Limits on short-range order in an alloy on the hcp lattice

The infinite hcp lattice consists of the integer points (x, y, z) with x − y ≡ 0 mod 3 for even z and x − y ≡ 1 mod 3 for odd z, with metric R² = x² + xy + y² + 2z². A fraction θ of the sites hold solute atoms (n = 1), and the rest host atoms (n = 0). Each symmetry class of pairs has a mean P = ⟨nᵢnⱼ⟩ and a Warren–Cowley parameter α = (P − θ²)/(θ − θ²).

class | R² | example | pairs per site
1 | 3 | (0,0,0) to (1,1,0), Δz = 0 | 3
1′ | 3 | (0,0,0) to (1,0,1), Δz = ±1 | 3
3 | 8 | (0,0,0) to (0,0,2) | 1
4′ | 9 | (0,0,0) to (3,0,0), Δz = 0 | 3

Bound α₄′ from both sides, over all arrangements with (θ, α₁, α₁′, α₃) = (1/3, −0.25, −0.15, −0.25), (1/2, −0.3, 0.15, −0.15), (2/5, −0.05, −0.2, 0.15), (1/3, 0.35, −0.35, −0.4) or (1/3, −0.05, −0.4, 0.6).

An inequality that holds in every state of a small cluster can be averaged over all the cluster's symmetry images. That makes it a linear constraint on the moments (θ, P₁, P₁′, P₃, P₄′) in any configuration, periodic or not. Below, a, b, c, … are the values on a cluster's sites, in order, and brackets give the classes of their pairs. Coexisting domains of periodic structures attain any weighted mean of their moments.

For (1/3, −0.25, −0.15, −0.25), P = (1 + 2α)/9.
Trivially P₁ ≥ 0, so α₁ ≥ −1/2. Let I be solute atoms only where x + y − z ≡ 0 mod 3 (6-site cell, space group C2/c), with moments (1/3, 0, 1/9, 0, 1/3). Pure I attains it.
On the pair a (0,0,0), b (1,1,0) [in class 1], L₁ = ⟨a(1−b)⟩ = θ − P₁ ≥ 0.
P₁ = θ − L₁ ≤ 1/3, so α₁ ≤ 1. Let II be the pure host, with moments (0, 0, 0, 0, 0). Let III be the pure solute, with moments (1, 1, 1, 1, 1). The mixture (2/3) II + (1/3) III attains it.

Now fix α₁ = −0.25, so that P₁ = 1/18.
On the regular tetrahedron a (2,−1,0), b (0,0,0), c (1,1,0), d (1,0,1) [ab, ac, bc in class 1; ad, bd, cd in 1′], the integer N = a+b+c+d has ⟨N⟩ = 4θ and ⟨N²⟩ = 4θ + 6P₁ + 6P₁′, so (N−1)(N−2) ≥ 0 gives L₂ = 1 − 4θ + 3P₁ + 3P₁′ ≥ 0.
P₁′ = (4θ + L₂ − 1 − 3P₁)/3 ≥ 1/18, so α₁′ ≥ −1/4. Let IV be solute atoms only where y + 2z ≡ 0 mod 4 (8-site cell, space group Pmmn), with moments (1/4, 0, 0, 1/4, 1/12). Let V be solute atoms only where 2x − 5y ≡ 0, 3, 11, 14, 15, 23 mod 24 (16-site cell, space group Cmcm), with moments (3/8, 1/6, 0, 3/8, 1/12). The mixture (1/6) IV + (1/2) I + (1/3) V attains it.
On the sites of L₂, N = a+b+c−d has ⟨N⟩ = 2θ and ⟨N²⟩ = 4θ + 6P₁ − 6P₁′, so N(N−1) ≥ 0 gives L₃ = θ + 3P₁ − 3P₁′ ≥ 0.
P₁′ = (θ + 3P₁ − L₃)/3 ≤ 1/6, so α₁′ ≤ 1/4. Let VI be solute atoms only where x + y + z ≡ 0 mod 2 (4-site cell, space group Pmmn), with moments (1/2, 1/6, 1/3, 1/2, 1/6). The mixture (1/6) II + (1/2) I + (1/3) VI attains it.

Now fix α₁′ = −0.15, so that P₁ = 1/18 and P₁′ = 7/90.
On the triangular bipyramid a (1,0,−1), b (2,−1,0), c (0,0,0), d (1,1,0), e (1,0,1) [bc, bd, cd in 1; ab, ac, ad, be, ce, de in 1′; ae in 3], N = a+b+c+d+e has ⟨N⟩ = 5θ and ⟨N²⟩ = 5θ + 6P₁ + 12P₁′ + 2P₃, so (N−1)(N−2) ≥ 0 gives L₄ = 1 − 5θ + 3P₁ + 6P₁′ + P₃ ≥ 0.
P₃ = 5θ + L₄ − 1 − 3P₁ − 6P₁′ ≥ 1/30, so α₃ ≥ −7/20. Let VII be solute atoms only where 2x − 2y − z ≡ 0, 7 mod 8 (8-site cell, space group C2/m), with moments (1/4, 1/12, 0, 0, 0). Let VIII be solute atoms only where 2x − z ≡ 0, 1 mod 5 (10-site cell, space group C2/c), with moments (2/5, 1/15, 2/15, 0, 4/15). The mixture (4/15) VII + (11/30) I + (4/45) V + (5/18) VIII attains it.
On (0,0,0), (0,0,2) [in class 3], L₅ = ⟨b(1−a)⟩ = θ − P₃ ≥ 0.
P₃ = θ − L₅ ≤ 1/3, so α₃ ≤ 1. Let IX be solute atoms only where x + y ≡ 0 mod 2 (4-site cell, B19 order), with moments (1/2, 1/6, 1/6, 1/2, 1/6). The mixture (2/3) IV + (1/5) IX + (2/15) VI attains it.

Now fix α₃ = −0.25, so that P₁ = 1/18, P₁′ = 7/90 and P₃ = 1/18.
On the rhombus a (2,−1,0), b (0,0,0), c (3,0,0), d (1,1,0) [ab, ac, ad, bd, cd in 1; bc in 4′], N = a+b+c+d has ⟨N⟩ = 4θ and ⟨N²⟩ = 4θ + 10P₁ + 2P₄′, so (N−1)(N−2) ≥ 0 gives L₆ = 1 − 4θ + 5P₁ + P₄′ ≥ 0.
P₄′ = 4θ + L₆ − 1 − 5P₁ ≥ 1/18, so α₄′ ≥ −1/4. Let X be solute atoms only at (0,0,0), (0,2,1), with periods (0,0,2), (2,2,0), (−2,4,0) (8-site cell, D0₁₉ order), with moments (1/4, 0, 0, 1/4, 0). Let XI be solute atoms only at (0,0,0), (0,2,3), with periods (1,1,2), (1,1,−2), (−2,4,0) (8-site cell, space group C2/m), with moments (1/4, 0, 1/24, 0, 0). Let XII be solute atoms only at (0,2,−1), (0,0,0), (3,0,0), (1,0,1), (3,0,2), (1,1,2), with periods (2,2,0), (−2,4,0), (1,1,4) (16-site cell, space group Fdd2), with moments (3/8, 1/12, 1/12, 1/8, 1/12). Let XIII be solute atoms only at (1,0,−3), (1,1,−2), (0,3,−2), (2,1,−1), (1,3,−1), (0,0,0), (1,0,1), (0,2,1), (3,0,2), (2,1,3), (1,3,3), (1,1,4), (0,3,4), (0,2,5), (0,0,6), (3,0,6), with periods (2,2,0), (−2,4,0), (0,0,10) (40-site cell, space group Cmce), with moments (2/5, 1/10, 2/15, 0, 1/10). The mixture (1/45) X + (16/45) XI + (2/5) XII + (2/9) XIII attains it.
On (0,0,0), (3,0,0) [in class 4′], L₇ = ⟨a(1−b)⟩ = θ − P₄′ ≥ 0.
P₄′ = θ − L₇ ≤ 1/3, so α₄′ ≤ 1. Let XIV be solute atoms only where 2x − z ≡ 0, 2 mod 6 (6-site cell, space group R32), with moments (1/3, 1/6, 0, 1/6, 1/3). The mixture (1/180) II + (27/40) I + (19/60) XIV + (1/360) III attains it. These bounds on α₄′ span 83% of a lone pair's range, −1/2 to 1.

For (1/2, −0.3, 0.15, −0.15), P = (1 + α)/4, so P₁ = 7/40, P₁′ = 23/80 and P₃ = 17/80.
On (0,0,0), (3,0,0), (0,3,0) [all pairs in class 4′], (a+b+c−1)(a+b+c−2) ≥ 0 gives L₈ = 1 − 3θ + 3P₄′ ≥ 0.
P₄′ = (3θ + L₈ − 1)/3 ≥ 1/6, so α₄′ ≥ −1/3. Let XV be solute atoms only where x − y − 3z ≡ 0, 4 mod 9 (6-site cell, space group C2/m), with moments (1/3, 1/9, 1/6, 0, 0). Let XVI be solute atoms only where 2x + 2y + z ≡ 0, 1 mod 4 (4-site cell, space group C2/m), with moments (1/2, 1/6, 1/4, 0, 1/6). Let XVII be solute atoms only where x − y + z ≡ 0, 1 mod 4 (8-site cell, space group P2/m), with moments (1/2, 1/3, 1/4, 0, 1/6). Let XVIII be host atoms only where x − y ≡ 0, 1 mod 9 (6-site cell, space group Cmcm), with moments (2/3, 4/9, 5/9, 2/3, 1/3). The mixture (3/160) XV + (43/80) XVI + (2/5) VI + (1/40) XVII + (3/160) XVIII attains it.
On a (0,0,0), b (1,1,0), c (−1,2,0), d (0,3,0), e (1,0,1), f (0,2,1), add these lines, whose means follow the arrows:
  2d + e + f → 4θ
  ab + ac + bc + ef → 4P₁
  −(ae + be + bf + cf) − 2df → −6P₁′
  −2ad → −2P₄′
  af − ce → 0, in a further class 2, with R² = 6
Over 2⁶ states the least sum is 0, so L₉ = 2θ + 2P₁ − 3P₁′ − P₄′ ≥ 0.
P₄′ = 2θ + 2P₁ − 3P₁′ − L₉ ≤ 39/80, so α₄′ ≤ 19/20. Let XIX be solute atoms only where x + y ≡ 0 mod 3 (6-site cell, space group Cmcm), with moments (1/3, 0, 1/9, 1/3, 1/3). Let XX be solute atoms only where y ≡ 0, 1 mod 4 (8-site cell, space group Pbcm), with moments (1/2, 1/6, 1/3, 1/2, 1/3). Let XXI be host atoms only where x + y − z ≡ 0 mod 3 (6-site cell, space group C2/c), with moments (2/3, 1/3, 4/9, 1/3, 2/3). The mixture (1/40) II + (3/8) I + (3/80) XIX + (3/40) XX + (39/80) XXI attains it. These bounds on α₄′ span 64% of a lone pair's range, −1 to 1.

For (2/5, −0.05, −0.2, 0.15), P = (4 + 6α)/25, so P₁ = 37/250, P₁′ = 14/125 and P₃ = 49/250.
P₄′ = (3θ + L₈ − 1)/3 ≥ 1/15, so α₄′ ≥ −7/18. Let XXII be solute atoms only where x − y ≡ 0, 4 mod 9 (6-site cell, space group Cmcm), with moments (1/3, 1/9, 0, 1/3, 0). The mixture (543/1000) XXII + (57/1000) XV + (141/500) XVI + (3/100) VI + (11/125) XVII attains it.
P₄′ = θ − L₇ ≤ 2/5, so α₄′ ≤ 1. Let XXIII be solute atoms only where 4x + 3z ≡ 1, 3, 5 mod 12 (12-site cell, space group P-62m), with moments (1/4, 1/12, 0, 0, 1/4). Let XXIV be solute atoms only where 3x + 3y − z ≡ 0, 1, 4, 5 mod 9 (18-site cell, space group C2/c), with moments (4/9, 1/9, 5/27, 0, 4/9). Let XXV be solute atoms only where z ≡ 0 mod 2 (2-site cell, space group P-6m2), with moments (1/2, 1/2, 0, 1/2, 1/2). The mixture (19/875) II + (54/875) XXIII + (1053/3500) XIX + (297/700) XXIV + (67/350) XXV attains it. These bounds on α₄′ span 83% of a lone pair's range, −2/3 to 1.

For (1/3, 0.35, −0.35, −0.4), P = (1 + 2α)/9, so P₁ = 17/90, P₁′ = 1/30 and P₃ = 1/45.
On the centred triangle a (0,0,0), b (3,0,0), c (1,1,0), d (0,3,0) [ac, bc, cd in 1; ab, ad, bd in 4′], N = a+b−c+d has ⟨N⟩ = 2θ and ⟨N²⟩ = 4θ − 6P₁ + 6P₄′, so N(N−1) ≥ 0 gives L₁₀ = θ − 3P₁ + 3P₄′ ≥ 0.
P₄′ = (3P₁ + L₁₀ − θ)/3 ≥ 7/90, so α₄′ ≥ −3/20. Let XXVI be solute atoms only where x − y − 3z ≡ 0, 1 mod 9 (6-site cell, space group C2/m), with moments (1/3, 1/9, 1/18, 0, 0). Let XXVII be solute atoms only where x − y + 3z ≡ 0, 3, 10, 13 mod 18 (12-site cell, space group P2/m), with moments (1/3, 2/9, 1/36, 0, 1/9). Let XXVIII be solute atoms only where 2x − 2y + 5z ≡ 0, 3, 4, 9 mod 10 (10-site cell, space group Cmcm), with moments (2/5, 4/15, 0, 2/5, 2/15). The mixture (8/135) VII + (23/90) XXVI + (28/45) XXVII + (1/18) XXVIII + (1/135) XVII attains it.
On a (0,0,−2), b (0,−1,−1), c (1,0,−1), d (−1,1,−1), e (0,2,−1), f (2,−1,0), g (0,0,0), k (−2,1,0), l (1,1,0), m (−1,2,0), o (0,−1,1), p (1,0,1), r (−1,1,1), s (0,2,1), t (0,0,2), add:
  −(f + k) − 4(a + b + l + m + o + t) − 6(c + d + p + r) − 12g → −62θ
  2(bc + bd + cd + lm + op + or + pr) + fg + fl + gk + gl + gm + km → 20P₁
  6(ab + ot) + 4(ac + ad + bg + cg + dg + go + gp + gr + pt + rt) + 2(cl + dm + el + em + lp + ls + mr + ms) + cf + dk + fp + kr → 72P₁′
  4(ag + cp + dr + gt) + 2(bo + es) → 20P₃
  −(fm + kl) − 2(be + os) → −6P₄′
  cm + dl + lr + mp − 2(ae + st) → 0, in class 2
Over 2¹⁵ states the least sum is −16, so L₁₁ = 8 − 31θ + 10P₁ + 36P₁′ + 10P₃ − 3P₄′ ≥ 0.
P₄′ = (8 − 31θ + 10P₁ + 36P₁′ + 10P₃ − L₁₁)/3 ≤ 44/135, so α₄′ ≤ 29/30. Let XXIX be solute atoms only where 3y + 4z ≡ 0, 1, 3, 10 mod 12 (24-site cell, space group Pbca), with moments (1/3, 1/9, 1/18, 0, 2/9). Let XXX be solute atoms only where z ≡ 0 mod 3 (6-site cell, space group P6₃/mmc), with moments (1/3, 1/3, 0, 0, 1/3). The mixture (2/25) XXIII + (2/5) XXIX + (2/15) XIV + (49/150) XXX + (3/50) XXIV only reaches 4/5. These bounds on α₄′ span 74% of a lone pair's range, −1/2 to 1.

For (1/3, −0.05, −0.4, 0.6), P = (1 + 2α)/9, so P₁ = 1/10, P₁′ = 1/45 and P₃ = 11/45.
On the sites of L₁₀, N = a+b+c+d has ⟨N⟩ = 4θ and ⟨N²⟩ = 4θ + 6P₁ + 6P₄′, so (N−1)(N−2) ≥ 0 gives L₁₂ = 1 − 4θ + 3P₁ + 3P₄′ ≥ 0.
P₄′ = (4θ + L₁₂ − 1 − 3P₁)/3 ≥ 1/90, so α₄′ ≥ −9/20. The mixture (4/45) X + (3/5) XXII + (1/5) XXVI + (4/45) XII + (1/45) IX attains it.
On a cluster of 18 sites, optimized weights (not listed), checked on all 2¹⁸ states, give L₁₃ = 7 − 27θ + 21P₁ + 34P₁′ + P₃ − 5P₄′ ≥ 0.
P₄′ = (7 − 27θ + 21P₁ + 34P₁′ + P₃ − L₁₃)/5 ≤ 11/50, so α₄′ ≤ 49/100. Let XXXI be solute atoms only where 2x − 4y + 7z ≡ 0, 3, 5, 7, 13 mod 14 (14-site cell, space group P-6), with moments (5/14, 1/7, 0, 5/14, 1/7). The mixture (2/15) IV + (1/6) I + (1/30) XIX + (1/5) XIV + (7/15) XXXI only reaches 9/20. These bounds on α₄′ span 63% of a lone pair's range, −1/2 to 1.

The searches whose results were kept took 4 s.